Raising a 2-RDM bound without knowing the answer: the valence electrons of BS at 4.15 Å

BS, with its nuclei 4.15 Å apart along z. We keep 9 electrons in 8 localized ROHF/cc-pVDZ orbitals of the doublet, and freeze the other 12. Filled in the mean field: 1 = s(S), 2 = s(B), 3 = px(S), 4 = py(S). Half filled: 5 = pz(B). Empty: 6 = px(B), 7 = py(B), 8 = pz(S).

H = Σ h_pq E_pq + ½ Σ (pq|rs)(E_pq E_rs − δ_qr E_ps), where E_pq = a_p†a_q + b_p†b_q, and a and b annihilate up and down electrons. Our bounds are for this finite model, defined by these rounded integrals, with h_pq = h_qp, (pq|rs) = (qp|rs) = (rs|pq) and all others zero. Repulsion integrals under 2 were replaced by their mean field. All energies are in millihartree.
h11 = −3490, h22 = −2118, h33 = −2913, h44 = −2913, h55 = −1899, h66 = −1869, h77 = −1869, h88 = −2925, h12 = −3, h15 = 10, h18 = 52, h25 = −111, h28 = 6, h36 = 12, h47 = 12, h58 = 121
(11|11) = 526, (11|22) = 128, (11|33) = 476, (11|44) = 476, (11|55) = 136, (11|66) = 125, (11|77) = 125, (11|88) = 473, (22|22) = 461, (22|33) = 126, (22|44) = 126, (22|55) = 432, (22|66) = 453, (22|77) = 453, (22|88) = 140, (33|33) = 473, (33|44) = 421, (33|55) = 133, (33|66) = 124, (33|77) = 123, (33|88) = 418, (44|44) = 473, (44|55) = 133, (44|66) = 123, (44|77) = 124, (44|88) = 418, (55|55) = 437, (55|66) = 411, (55|77) = 411, (55|88) = 148, (66|66) = 481, (66|77) = 431, (66|88) = 136, (77|77) = 481, (77|88) = 136, (88|88) = 467
(13|13) = 104, (14|14) = 104, (18|18) = 102, (25|25) = 91, (26|26) = 95, (27|27) = 95, (28|28) = 3, (34|34) = 26, (38|38) = 26, (48|48) = 26, (56|56) = 23, (57|57) = 23, (58|58) = 11, (67|67) = 25
(11|15) = −5, (11|25) = 20, (11|28) = −6, (11|36) = −4, (11|47) = −4, (11|58) = −39, (22|15) = 3, (22|18) = −17, (22|28) = 12, (22|36) = 2, (22|47) = 2, (22|58) = 42, (33|15) = −5, (33|25) = 19, (33|28) = −5, (33|36) = −4, (33|47) = −3, (33|58) = −33, (44|15) = −5, (44|25) = 19, (44|28) = −5, (44|36) = −3, (44|47) = −4, (44|58) = −33, (55|15) = 4, (55|18) = −18, (55|25) = −5, (55|28) = 10, (55|36) = 2, (55|47) = 2, (55|58) = 41, (66|15) = 3, (66|18) = −16, (66|25) = −3, (66|28) = 12, (66|36) = 2, (66|47) = 2, (66|58) = 40, (77|15) = 3, (77|18) = −16, (77|25) = −3, (77|28) = 12, (77|36) = 2, (77|47) = 2, (77|58) = 40, (88|15) = −3, (88|25) = 22, (88|28) = −5, (88|36) = −3, (88|47) = −3, (88|58) = −37
(12|18) = −2, (13|26) = 3, (13|35) = −2, (14|27) = 3, (14|45) = −2, (15|18) = −11, (18|25) = −5, (25|28) = 12, (25|58) = −2, (26|56) = −2, (26|68) = 4, (27|57) = −2, (27|78) = 4, (28|58) = 2, (35|38) = −3, (45|48) = −3, (56|68) = 3, (57|78) = 3

We want a good lower bound on the energy E of the lowest doublet, and will compare with a trial state only at the end. The variational 2-RDM (two-electron reduced density matrix) lower bound, or bootstrap, is a semidefinite program. Its unknowns are the one- and two-body moments (expectation values), and it minimizes ⟨H⟩ under conditions that the true state meets. The moments that it finds, the minimizer, need not be those of any state. They can be taken real, and averaged over spin rotations and the changes of orbitals' signs that leave H unchanged. For an open shell, averaging over rotations makes the program smaller but the bound weaker. We start with the sum rules ⟨N⟩ = 9, ⟨E_pq N⟩ = 9⟨E_pq⟩ and ⟨S²⟩ = ¾, and with ⟨O†O⟩ ≥ 0 for every O that removes two electrons (the P condition), adds two (Q) or moves one (G). At each step we try further conditions, going on to larger ones, up to a limit, if none gains much. We shortlist them by their results, and from that list keep the cheapest that gains at least nine tenths as much as the best.

For orbital 1, say, n1 = E11, m1 = 2 − n1, q1 = n1 − 1, S1 is its spin, and z1, s1 and d1 project on zero, single and double occupation. Numbers are computed in floating point unless they are called proved. Proved bounds are rounded outwards. Unproved energies and gains can be off by 1 in their last digit, as we round them so that they add up. Working uses the printed numbers, an expectation value given without working uses the unrounded moments, and a 0 may be a small number rounded.

Step 1. P, Q and G give −14840.100. We show a few of the moments, rounded, in units of 10⁻⁴.
moment | meaning | minimizer
m3 | holes in px(S) | 5247
m4 | holes in py(S) | 5247
q5 | excess electrons in pz(B) | −4037
m3n6 | holes in px(S) times electrons in px(B) | 3681
m4n7 | holes in py(S) times electrons in py(B) | 3681
m3q5 | holes in px(S) times excess electrons in pz(B) | −2624
S5·S8 | spin correlation of pz(B) and pz(S) | −3362
S3·S5 | spin correlation of px(S) and pz(B) | −1408
S4·S5 | spin correlation of py(S) and pz(B) | −1408
E62² | a pair from s(B) to px(B) | −3354
E72² | a pair from s(B) to py(B) | −3354
E85 | an electron from pz(B) to pz(S) | −2485

Erdahl's T1 condition is ⟨O†O + OO†⟩ ≥ 0 for any sum O of products of three annihilators. The three-body terms cancel. T2 is like T1, but for products of a creator followed by two annihilators. The negative eigenvalues of the whole T1 matrix, over spin orbitals, add up to −11848 in those units, with most weight on products of the orbitals 258 (11%), 336 (8%), 447 (8%) and 588 (7%). Those of T2 add up to −34161, led by 2†28 (6%), 2†25 (6%), 5†58 (5%) and 2†23 (2%).

To find the numbered tests, we scan thousands of simple inequalities at the minimizer, and pick a few that it breaks, favouring short ones with a large estimated gain.

(1) The spin of s(B) can't pair fully with px(S), py(S) and pz(S) at once. They have spin j ≤ 3/2, and its product with a spin ½ is at least −(j + 1)/2. So S2·(S3 + S4 + S8) ≥ −(5/4) s2.
⟨(5/4) s2 + S2·S3 + S2·S4 + S2·S8⟩ = (5/4)(80) + (−187) + (−187) + (−403) = −677, which is impossible.

(2) An odd number of electrons in pz(B) leaves a net spin. With Y = q5 and T = 2 S2 − S5, Y + 2Tz is odd, so its square is at least 1, and averaging over rotations gives 3Y² + 4T² ≥ 3.
⟨Y²⟩ = ⟨1 − s5⟩ = 10000 − 5326 = 4674
⟨T²⟩ = ⟨3 s2 + ¾ s5 − 4 S2·S5⟩ = 3(80) + ¾(5326) − 4(335) = 2894.5
⟨3Y² + 4T² − 3⟩ = 3(4674) + 4(2894.5) − 30000 = −4400, which is impossible.

T2′ extends T2 by letting each of its two squares add its own single annihilators, on any of the same orbitals, to O. Braces limit O to some orbitals. Three sets in braces give the orbitals for each of O's three factors. Doublet or quartet limits O to that spin. We can ask that a few orbitals have a positive reduced density matrix, with only the electron numbers and spins that the other orbitals can complete. Its higher moments are new unknowns, shared with any other condition on those orbitals.
A condition's cost is its number of Lagrange multipliers: one for an equation or inequality, and r(r + 1)/2 for each spin block with r rows, which makes 6304 for P, Q and G. Its least eigenvalue is that of its matrix at the current minimizer, in the moments' units, with a row for each distinct product of operators. Its gain is the rise in the bound when we add it and solve again. A density matrix has a row for each allowed state. Higher moments are chosen to make the least eigenvalue as large as possible, even where kept conditions share them.
To search for good orbitals for a type of condition, we estimate the gains of many choices, solve with up to three of the most promising, and list the best. Other candidates may just take the orbitals of a numbered test. In all we solve with 13 conditions, and list 8.
condition | cost | least eigenvalue | gain
(1) alone | 1 | – | 0.805
density matrix of {2,5} | 15 | −163 | 1.414
T2′ on {2,5} | 81 | −475 | 1.007
doublet T2 on {2}†{2,6}{2,4,5,7,8} | 190 | −420 | 6.415
T1 on {2,5,7,8} | 220 | −443 | 0.576
T2 on {2,5,7} | 423 | −458 | 2.017
T1 on {7,8}{2,4,5}{2,6,8} | 587 | −397 | 1.532
density matrix of {2,3,4,8} | 944 | −4.9 | 1.127
We keep doublet T2 on {2}†{2,6}{2,4,5,7,8}, and the bound rises to −14833.685.

Step 2. The unit is now 10⁻³. From here on we mostly pick moments that have changed a lot, or that a test below depends on.
moment | meaning | last minimizer | minimizer
m2 | holes in s(B) | 205 | 195
q5q8 | excess electrons in pz(B) times excess electrons in pz(S) | −221 | −275
S3·S5 | spin correlation of px(S) and pz(B) | −141 | −92
S4·S7 | spin correlation of py(S) and py(B) | −121 | −163
E52 | an electron from s(B) to pz(B) | −22 | −55

The negative eigenvalues of T1 add up to −1292, led by 247 (14%), 236 (10%), 336 (7%) and 588 (7%). Those of T2 add up to −2835, led by 2†25 (4%), 2†28 (3%), 7†36 (3%) and 8†26 (3%).

(3) The spin of py(B) can couple to s(B) only while that holds one electron, and S2·S7 is −¾ in a singlet and ¼ in a triplet. So S2·S7 ≤ ¼ s2.
⟨¼ s2 − S2·S7⟩ = ¼(36) − 13 = −4, which is impossible.

(4) X = −q5 − q8, or 2 less the electrons in pz(B) and pz(S), takes integer values, so X² ≥ X.
⟨X⟩ = ⟨−q5 − q8⟩ = −(−453) − 163 = 290
⟨X²⟩ = ⟨2 − s5 − s8 + 2 q5q8⟩ = 2000 − 491 − 797 + 2(−275) = 162
⟨½X(X − 1)⟩ = ½(162) − ½(290) = −64, which is impossible.

We solve with 24 conditions, and list 12. From a long list like this one we also drop some at random, but never the best of all.
condition | cost | least eigenvalue | gain
(4) alone | 1 | – | 0.054
(3) alone | 1 | – | 0.383
(3) for every choice of orbitals | 56 | – | 0.387
T1 on {3,5,6,8} | 220 | −42 | 0.199
T2 on {2,5,7} | 423 | −12 | 0.537
doublet T2 on {2,5,6,7,8}†{2}{5,6,7,8} | 820 | −13 | 0.994
density matrix of {2,5,6,7} | 944 | −0.36 | 3.089
T1 on {2,4,5,6,7,8} | 2695 | −61 | 0.539
T2′ on {2,6,7,8}†{2,6}{5,6,7,8} | 2891 | −10 | 1.458
T1 on {5,6,8}{2,3,5,8}{2,3,4,7,8} | 3107 | −45 | 0.660
T1 on {2,3,4,5,6,7,8} | 6958 | −61 | 0.759
quartet T2 on {2,4,5,6,7,8}†{2,4,5,6,7,8}{3,4,5,6,7,8} | 8001 | −27 | 0.435
We keep the density matrix of {2,5,6,7}, and the bound rises to −14830.596.

Step 3. The unit is now 10⁻⁴.
moment | meaning | last minimizer | minimizer
m2 | holes in s(B) | 1954 | 1363
S2·S3 | spin correlation of s(B) and px(S) | −84 | 93
S4·S7 | spin correlation of py(S) and py(B) | −1629 | −363
S5·S8 | spin correlation of pz(B) and pz(S) | −3042 | −4924
E85 | an electron from pz(B) to pz(S) | −2571 | −2665

The negative eigenvalues of T1 add up to −4802, led by 268 (9%), 258 (8%), 447 (8%) and 588 (8%). Those of T2 add up to −16380, led by 5†58 (10%), 2†25 (6%), 2†28 (6%) and 8†58 (3%).

(5) W = S2·S8 − S2·S3 vanishes unless s(B) has an unpaired electron. If only orbital 8 has one too, W ≥ −¾, and if only 3 has, W ≥ −¼. If both have, W is 0 in the quartet and ±½√3 in the doublets. So, rounding down, W ≥ −⅞ s2.
⟨⅞ s2 + S2·S8 − S2·S3⟩ = ⅞(18) + (−72) − 93 ≈ −149, which is impossible.

We solve with 7 conditions, and list 5.
condition | cost | least eigenvalue | gain
(5) for every choice of orbitals | 336 | – | 0.055
T2′ on {2,6,7,8}†{2,6}{5,6,7,8} | 2891 | −105 | 0.675
doublet T2 on {2,4,7,8}†{2,5,7}{2,3,5,7,8} | 3570 | −135 | 0.538
T1 on {1,2,3,5,6,7,8} | 6958 | −232 | 0.318
T2′ on {2,5,6,7,8} | 10455 | −424 | 4.192
We keep T2′ on {2,5,6,7,8}, and the bound rises to −14826.404.

Step 4.
moment | meaning | last minimizer | minimizer
m1n7 | holes in s(S) times electrons in py(B) | 3 | 7
m4n7 | holes in py(S) times electrons in py(B) | 2143 | 3099
S4·S5 | spin correlation of py(S) and pz(B) | −703 | −1791
S5·S8 | spin correlation of pz(B) and pz(S) | −4924 | −3504
E52² | a pair from s(B) to pz(B) | −1121 | −1282

The negative eigenvalues of T2 add up to −10778, led by 5†58 (7%), 6†47 (7%), 7†36 (6%) and 2†23 (5%).

(6) An odd number of electrons in s(S) and py(B) leaves a net spin. With Y = m1 + 2 m4 − n7 − 1 and T = S1 + S7, Y + 2Tz is odd, so 3Y² + 4T² ≥ 3.
⟨Y²⟩ = ⟨1 − m1 + 3 n7 + 2 z1 + 8 z4 + 2 d7 + 4 m1m4 − 2 m1n7 − 4 m4n7⟩ = 10000 − 10 + 3(2059) + 2(4) + 8(3) + 2(231) + 4(2) − 2(7) − 4(3099) = 4259
⟨T²⟩ = ⟨¾ s1 + ¾ s7 + 2 S1·S7⟩ = ¾(1) + ¾(1598) + 2(0) ≈ 1199
⟨3Y² + 4T² − 3⟩ = 3(4259) + 4(1199) − 30000 = −12427, which is impossible.

We solve with 6 conditions, and list 5.
condition | cost | least eigenvalue | gain
(6) alone | 1 | – | 0.069
density matrix of {3,4,5,8} | 944 | −5.7 | 3.213
T2′ on {2,6,7,8}†{2,6}{5,6,7,8} | 2891 | 1.1 | 0.000
T2 on {2,3,4,6,7} | 9150 | −295 | 0.061
doublet T2 on {2,3,4,5,6,7}†{2,3,7}{2,3,4,5,6,7} | 13203 | −259 | 0.042
The last addition has cut the gain of T2′ on {2,6,7,8}†{2,6}{5,6,7,8} from 0.675 to 0.000. We keep the density matrix of {3,4,5,8}, and the bound rises to −14823.191.

Step 5.
moment | meaning | last minimizer | minimizer
n6 | electrons in px(B) | 2081 | 956
q5 | excess electrons in pz(B) | −3254 | −339
s5 | pz(B) singly occupied | 6084 | 8842
m3n7 | holes in px(S) times electrons in py(B) | 76 | 6
E62² | a pair from s(B) to px(B) | −2689 | −3076

The negative eigenvalues of T1 add up to −4061, led by 247 (17%), 236 (9%), 336 (7%) and 447 (7%). Those of T2 add up to −15071, led by 6†68 (5%), 6†36 (5%), 7†47 (4%) and 7†78 (4%).

(7) An odd number of electrons in px(B) and py(B) leaves a net spin. With Y = 2 m3 − n6 + n7 − 1 and T = S6 − S7, Y + 2Tz is odd, so 3Y² + 4T² ≥ 3.
⟨Y²⟩ = ⟨1 + 3 n6 − n7 + 8 z3 + 2 d6 + 2 d7 − 4 m3n6 + 4 m3n7 − 2 n6n7⟩ = 10000 + 3(956) − 929 + 8(3) + 2(263) + 2(263) − 4(1246) + 4(6) − 2(81) = 7893
⟨T²⟩ = ⟨¾ s6 + ¾ s7 − 2 S6·S7⟩ = ¾(429) + ¾(402) − 2(13) ≈ 597
⟨3Y² + 4T² − 3⟩ = 3(7893) + 4(597) − 30000 = −3933, which is impossible.

We solve with 8 conditions, and list 7.
condition | cost | least eigenvalue | gain
(6) alone | 1 | – | 0.028
density matrix of {3,6,7} | 105 | −13 | 0.137
density matrices of {1,2,3}, {2,3,4}, {2,3,7} and {2,3,8} | 420 | −21 | 0.057
density matrix of {3,5,6,8} | 944 | −8.6 | 0.451
all of T1 | 15792 | −192 | 0.185
doublet T2 on {3,4,5,6,7,8}†{3,4,5,8}{3,4,5,6,7,8} | 18528 | −693 | 0.298
T2 on {2,4,5,6,7,8}†{3,5,6,7,8}{2,3,4,5,6,8} | 42240 | −552 | 0.522
We keep T2 on {2,4,5,6,7,8}†{3,5,6,7,8}{2,3,4,5,6,8}, and the bound rises to −14822.669.

We stop here, as the conditions' gains have become small next to their total so far.

How much is still missing? The bound has risen by 17.431, while the sum of T2's negative eigenvalues, in units of 10⁻³, has gone from −3416 to −182. But that sum can't see what T2 itself misses, so a small one doesn't mean a small gap. To know, we need an upper bound.
A configuration lists the number of electrons in each orbital. The upper bound comes from a trial state, here an equal mixture of the two degenerate lowest doublet eigenvectors, at −14821.557. Its main configurations, with their weights rounded down, are 22211001 45.2%, 22121001 45.2%, 22212000 1.9%, 22122000 1.9%, 20121201 1.2%, 20211021 1.2%. So the gap was 18.543 and is now 1.112, with 94% of it closed.

These five additions cost 54773. Leaving out each addition in turn would lose 0.000, 2.316, 1.332, 3.610 and 0.522. So doublet T2 on {2}†{2,6}{2,4,5,7,8} could now be dropped. For comparison, P, Q and G would leave 15.874 with all of T1 at a cost of 15792, or 7.221 with all of T2′ at a cost of 164856.

For the member of the multiplet with Sz = S, which S₊ annihilates, instead of the average over rotations, P, Q and G alone would cost 18200 and leave an energy gap of 16.654.

For the conditions that we kept, the Lagrange multipliers write H as a constant plus terms with nonnegative expectation values (a sum-of-squares certificate, too long to print). Rounding them and the trial state, checking in exact arithmetic and rounding the result outwards proves −14822.670 ≤ E ≤ −14821.556.
Evaluating the certificate in the trial state shows where the remaining gap is, rounded so as to add up: 0.020 in P, 0.172 in Q, 0.225 in G, 0.104 in the density matrix of {2,5,6,7}, 0.238 in T2′ on {2,5,6,7,8}, 0.037 in the density matrix of {3,4,5,8} and 0.316 in T2 on {2,4,5,6,7,8}†{3,5,6,7,8}{2,3,4,5,6,8}. The other condition has under 0.001.